Traces of powers of H for eight Pauli strings on four qubits

Each site has a spin ½ with Pauli matrices X, Y, Z, and a string is a product of these. From symmetries and four moments of the spectrum, bound the lowest eigenvalue E₀ of
  (a) H = X₁ − Z₃ + X₁X₂ + Y₁Z₃ + Z₁Z₄ + X₂X₄ + Z₁X₂Y₃ − Y₁X₂X₄
  (b) H = −2X₁ + 3Z₃ + 4X₁X₂ + 3Y₁Z₃ − 3Z₁Z₄ + X₂X₄ − 2Z₁X₂Y₃ − Y₁X₂X₄

Bounds are rounded outwards (lower ones down, upper ones up). Percentages come from the rounded numbers as printed.

(a) Let τ be the trace divided by 16, which picks out the constant term. Then τ(H) = 0 and τ(H²) = 1 + 1 + 1 + 1 + 1 + 1 + 1 + 1 = 8. The commuting pairs give
  2(X₁)(−Z₃) = −2X₁Z₃
  2(X₁)(X₁X₂) = 2X₂
  2(X₁)(X₂X₄) = 2X₁X₂X₄
  2(−Z₃)(X₁X₂) = −2X₁X₂Z₃
  2(−Z₃)(Y₁Z₃) = −2Y₁
  2(−Z₃)(Z₁Z₄) = −2Z₁Z₃Z₄
  2(−Z₃)(X₂X₄) = −2X₂Z₃X₄
  2(−Z₃)(−Y₁X₂X₄) = 2Y₁X₂Z₃X₄
  2(X₁X₂)(X₂X₄) = 2X₁X₄
  2(Y₁Z₃)(X₂X₄) = 2Y₁X₂Z₃X₄
  2(Y₁Z₃)(Z₁X₂Y₃) = 2X₁X₂X₃
  2(Y₁Z₃)(−Y₁X₂X₄) = −2X₂Z₃X₄
  2(Z₁Z₄)(Z₁X₂Y₃) = 2X₂Y₃Z₄
  2(Z₁Z₄)(−Y₁X₂X₄) = −2X₁X₂Y₄
  2(X₂X₄)(Z₁X₂Y₃) = 2Z₁Y₃X₄
  2(X₂X₄)(−Y₁X₂X₄) = −2Y₁
so H² = 8 − 2X₁Z₃ + 2X₂ + 2X₁X₂X₄ − 2X₁X₂Z₃ − 4Y₁ − 2Z₁Z₃Z₄ − 4X₂Z₃X₄ + 4Y₁X₂Z₃X₄ + 2X₁X₄ + 2X₁X₂X₃ + 2X₂Y₃Z₄ − 2X₁X₂Y₄ + 2Z₁Y₃X₄. Pairing equal strings, τ(H³) = 0 and τ(H⁴) = 8² + 2² + 2² + 2² + 2² + 4² + 2² + 4² + 4² + 2² + 2² + 2² + 2² + 2² = 152.

By Samuelson's inequality, a value taken by a fraction w of a list is within √(variance·(1/w − 1)) of its mean. With w = 1/16, E₀ ≥ −√(8·15) = −2√30 ≥ −10.9545.

The string Y₁Y₃Z₄ anticommutes with every term, so −E₀ is a level of equal multiplicity, and E₀² fills at least 1/8 of the spectrum of H². For H², the variance is τ(H⁴) − τ(H²)². Here the mean is 8 and the variance is 152 − 64 = 88. So E₀² ≤ 8 + √(88·7) = 8 + 2√154, and E₀ ≥ −5.7289.

The best mixed state proportional to (H − b)² has as its energy the lower root of τ(H²)x² − τ(H³)x − τ(H²)². From 8x² − 64 = 0, E₀ ≤ −2√2 ≤ −2.8284. To do better, take these blocks side by side (unnormalized, with Z = 1 on ↑):
  (3 − 3i)|↑↑↑⟩ + (−3 + 5i)|↑↑↓⟩ − |↑↓↑⟩ + |↑↓↓⟩ − 6|↓↑↑⟩ + (4 − i)|↓↑↓⟩ − i|↓↓↑⟩ + i|↓↓↓⟩ on sites 1, 3 and 4, with ⟨X₁⟩ = −70/109, ⟨Z₃⟩ = 101/109, ⟨X₄⟩ = −100/109, ⟨Y₁Z₃⟩ = −74/109, ⟨Y₁X₄⟩ = 74/109, ⟨Z₁Y₃⟩ = −36/109, ⟨Z₁Z₄⟩ = −35/109
  |↑⟩ + |↓⟩ on site 2, with ⟨X₂⟩ = 1
A term's mean is the product of its parts' means in the blocks. This gives ⟨H⟩ = −70/109 − 101/109 − 70/109 − 74/109 − 35/109 − 100/109 − 36/109 − 74/109 = −560/109 ≤ −5.1376.

Hence −5.7289 ≤ E₀ ≤ −5.1376, a gap of 12% of the trial energy's depth below the spectrum's mean (at 0). Numerically (uncertified) E₀ ≈ −5.1775, so the lower bound has 93% of the slack.

(b) Here τ(H²) = 4 + 9 + 16 + 9 + 9 + 1 + 4 + 1 = 53. The commuting pairs give
  2(−2X₁)(3Z₃) = −12X₁Z₃
  2(−2X₁)(4X₁X₂) = −16X₂
  2(−2X₁)(X₂X₄) = −4X₁X₂X₄
  2(3Z₃)(4X₁X₂) = 24X₁X₂Z₃
  2(3Z₃)(3Y₁Z₃) = 18Y₁
  2(3Z₃)(−3Z₁Z₄) = −18Z₁Z₃Z₄
  2(3Z₃)(X₂X₄) = 6X₂Z₃X₄
  2(3Z₃)(−Y₁X₂X₄) = −6Y₁X₂Z₃X₄
  2(4X₁X₂)(X₂X₄) = 8X₁X₄
  2(3Y₁Z₃)(X₂X₄) = 6Y₁X₂Z₃X₄
  2(3Y₁Z₃)(−2Z₁X₂Y₃) = −12X₁X₂X₃
  2(3Y₁Z₃)(−Y₁X₂X₄) = −6X₂Z₃X₄
  2(−3Z₁Z₄)(−2Z₁X₂Y₃) = 12X₂Y₃Z₄
  2(−3Z₁Z₄)(−Y₁X₂X₄) = 6X₁X₂Y₄
  2(X₂X₄)(−2Z₁X₂Y₃) = −4Z₁Y₃X₄
  2(X₂X₄)(−Y₁X₂X₄) = −2Y₁
so H² = 53 − 12X₁Z₃ − 16X₂ − 4X₁X₂X₄ + 24X₁X₂Z₃ + 16Y₁ − 18Z₁Z₃Z₄ + 8X₁X₄ − 12X₁X₂X₃ + 12X₂Y₃Z₄ + 6X₁X₂Y₄ − 4Z₁Y₃X₄. Pairing equal strings, τ(H³) = 0 and τ(H⁴) = 53² + 12² + 16² + 4² + 24² + 16² + 18² + 8² + 12² + 12² + 6² + 4² = 4785.

With w = 1/16, E₀ ≥ −√(53·15) = −√795 ≥ −28.1958.

The string Y₁Y₃Z₄ anticommutes with every term, so E₀² fills at least 1/8 of the spectrum of H². Here the mean is 53 and the variance is 4785 − 2809 = 1976. So E₀² ≤ 53 + √(1976·7) = 53 + 2√3458, and E₀ ≥ −13.0618.

From 53x² − 2809 = 0, E₀ ≤ −√53 ≤ −7.2801. To do better, take these blocks side by side:
  i|↑↑↑⟩ + 5|↑↓↑⟩ + (3 − 2i)|↑↓↓⟩ − i|↓↑↓⟩ + (3 + i)|↓↓↑⟩ + (5 − i)|↓↓↓⟩ on sites 1, 3 and 4, with ⟨X₁⟩ = 16/19, ⟨Z₃⟩ = −18/19, ⟨X₄⟩ = 29/38, ⟨Y₁Z₃⟩ = −6/19, ⟨Y₁X₄⟩ = 2/19, ⟨Z₁Y₃⟩ = −5/19, ⟨Z₁Z₄⟩ = 15/38
  |↑⟩ − |↓⟩ on site 2, with ⟨X₂⟩ = −1
This gives ⟨H⟩ = −2·(16/19) + 3·(−18/19) + 4·(16/19)·(−1) + 3·(−6/19) − 3·(15/38) + (−1)·(29/38) − 2·(−5/19)·(−1) − (2/19)·(−1) = −213/19 ≤ −11.2105.

Hence −13.0618 ≤ E₀ ≤ −11.2105, a gap of 17% of the trial energy's depth below the spectrum's mean (at 0). Numerically E₀ ≈ −11.3209, so the lower bound has 94% of the slack.